Band minimum with Rashba spin–orbit coupling and a Zeeman term, in an oblique lattice with plane group p2

A spin-½ particle in the infinite plane has H = p² + p₁σy − p₂σx + 0.5 σz + V, where p₁ and p₂ are the components of −i∇ along ∇x and across it (on the side of ∇y), and

V = −0.3 C₁ − 0.3 C₂ − 0.2 C₃
C₁ = cos x
C₂ = cos y
C₃ = cos(x + y)

The coordinates are the phases bᵢ·r of the cell's reciprocal basis, so ∇² = ∂x² + 0.5∂x∂y + 1.25∂y², with energies in units of ħ²b₁²/2m. Reciprocal vectors G = (h, j) have integer entries, and |G|² = h² + 0.5hj + 1.25j². Bound its least energy E₁ over all Bloch vectors. Γ is the point k = 0.

Bounds are rounded outwards (lower ones down, upper ones up), and squared distances are rounded up. Percentages come from the printed numbers.

Term by term, V ≥ v = −(0.3×1 + 0.3×1 + 0.2×1) = −0.8. First bound E₀, the least energy of p² + V, whose eigenfunction is positive and so fully symmetric.

function | t = p² | mean square
f₁ = 1 | 0 | 1
f₂ = cos x | 1 | 1/2
f₃ = cos y | 1.25 | 1/2
f₄ = cos(x − y) | 1.75 | 1/2
f₅ = cos(x + y) | 2.75 | 1/2
f₆ = cos 2x | 4 | 1/2
f₇ = cos(2x + y) | 6.25 | 1/2

C₁f₁ = f₂
C₂f₁ = f₃
C₃f₁ = f₅
Vf₁ = −0.3 f₂ − 0.3 f₃ − 0.2 f₅
C₁f₂ = (1/2) f₁ + (1/2) f₆
C₂f₂ = (1/2) f₄ + (1/2) f₅
C₃f₂ = (1/2) f₃ + (1/2) f₇
Vf₂ = −0.15 f₁ − 0.1 f₃ − 0.15 f₄ − 0.15 f₅ − 0.15 f₆ − 0.1 f₇

Orthogonal to f₁ and f₂, p² + V ≥ t + v ≥ 1.25 − 0.8 = 0.45. So E = −0.147 is a lower bound if the Schur complement of p² + V − E on f₁ and f₂ is nonnegative. Each other function lowers that by at most the product of its couplings over t + v − E, which leaves [[a, b], [b, c]], with
a = 0.147 − 0.045/0.597 − 0.02/2.097 ≥ 0.062
c = 0.5735 − 0.005/0.597 − 0.01125/1.097 − 0.01125/2.097 − 0.01125/3.347 − 0.005/5.597 ≥ 0.5452
|b| = |−0.15 − 0.015/0.597 − 0.015/2.097| ≤ 0.1823
As a > 0 and ac ≥ b², E₀ ≥ −0.147. From above, f₁ + u f₂ has energy (−0.3 u + 0.5 u²)/(1 + 0.5 u²), and u = 0.29 gives E₀ ≤ −0.043. More functions give −0.0980 ≤ E₀ ≤ −0.0979.

Without V the least energy is min [p² − √(p² + 0.25)] = −0.5, so E₁ ≥ −1.300. Multiplying the minimizing spinor plane wave by that eigenfunction gives E₁ ≤ E₀ − 0.5 ≤ −0.597. Completing squares, H = (p₁ + 0.5σy)² + (p₂ − 0.5σx)² − 0.5 + 0.5σz + V. A gauge field, even a matrix one, can't bring the kinetic energy below that of the spinor's modulus, so this diamagnetic inequality gives E₁ ≥ E₀ − 0.5 − 0.5 ≥ −1.098. Or give a share s of p² to the spin terms and the rest to V, and add the two parts' least energies. These rows include the best of s = 0.1, 0.2, …, 0.9:

s | spin part ≥ | lattice part ≥ | E₁ ≥
0.4 | −0.725 | −0.165 | −0.890
0.6 | −0.567 | −0.237 | −0.804
0.8 | −0.513 | −0.372 | −0.885

V's symmetries, with the spin turned to match, leave 1/2 of the zone, a polygon with corners (5/38, −10/19), (−5/38, 10/19), (23/38, −8/19), (15/38, 8/19) and (15/38, −11/19). Keep 82 spinor waves, and use H ≥ p² − |p| − 1.3 on the rest, with |p| ≥ |G| − max |k|, in a Schur complement at energy 0.5, to get a lower matrix. Cut the domain into cells, and let μ be the lower matrix's least eigenvalue at k, which is at most the lowest band there. For any point c, μ − |k − c|² is concave in k, so its least value at the corners bounds the whole cell. With rounded entries, eight triangles give E₁ ≥ −0.785:

corners | μ there | c | squared distance to c | least difference
(0, 0), (−5/38, 10/19), (15/76, 4/19) | −0.673, −0.670, −0.677 | (−0.07, 0.26) | 0.081, 0.085, 0.068 | −0.755
(5/38, −10/19), (0, 0), (5/19, −1/19) | −0.670, −0.673, −0.678 | (0.14, −0.26) | 0.090, 0.086, 0.082 | −0.760
(5/38, −10/19), (23/38, −8/19), (5/19, −1/19) | −0.670, −0.665, −0.678 | (0.29, −0.32) | 0.095, 0.097, 0.087 | −0.765
(5/38, −10/19), (23/38, −8/19), (15/38, −11/19) | −0.670, −0.665, −0.665 | (0.36, −0.47) | 0.063, 0.070, 0.015 | −0.735
(15/76, 4/19), (−5/38, 10/19), (15/38, 8/19) | −0.677, −0.670, −0.665 | (0.13, 0.43) | 0.058, 0.068, 0.070 | −0.738
(5/19, −1/19), (0, 0), (15/38, 8/19) | −0.678, −0.673, −0.665 | (0.19, 0.21) | 0.082, 0.112, 0.120 | −0.785
(5/19, −1/19), (1/2, 0), (15/38, 8/19) | −0.678, −0.682, −0.665 | (0.33, 0.17) | 0.074, 0.051, 0.092 | −0.757
(5/19, −1/19), (23/38, −8/19), (1/2, 0) | −0.678, −0.665, −0.682 | (0.47, −0.19) | 0.053, 0.070, 0.049 | −0.735

Ritz's value at (1/2, 0) gives E₁ ≤ −0.681501. The slack is the distance to the best upper bound, as a share of E₀ − E₁ ≈ 0.584. Now bisect the worst cell repeatedly, each half keeping its parent's bound if that is better. Here the corner values and distances aren't rounded.

method | E₁ ≥ | slack | time
diamagnetic | −1.098 | 71% | –
sharing, s = 0.6 | −0.804 | 21% | –
three triangles | −1.015 | 57% | 18 ms
eight triangles | −0.784 | 18% | 68 ms
30 triangles | −0.702 | 3.5% | 0.3 s
120 triangles | −0.6829 | 0.24% | 1.2 s
500 triangles | −0.681505 | 0.00068% | 5.5 s

So −0.681505 ≤ E₁ ≤ −0.681501. At Γ the band is at least −0.6727, so the minimum isn't there. The spin terms gain between 1.16 and 1.17 times what they do without V. At other couplings:

spin–orbit terms times | E₀ − E₁ | without V | a near-best k
0.5 | [0.512, 0.513] | 0.500 | (0, 0)
1 | [0.583, 0.584] | 0.500 | (0.50, 0)
1.5 | [0.879, 0.880] | 0.674 | (0.50, −0.50)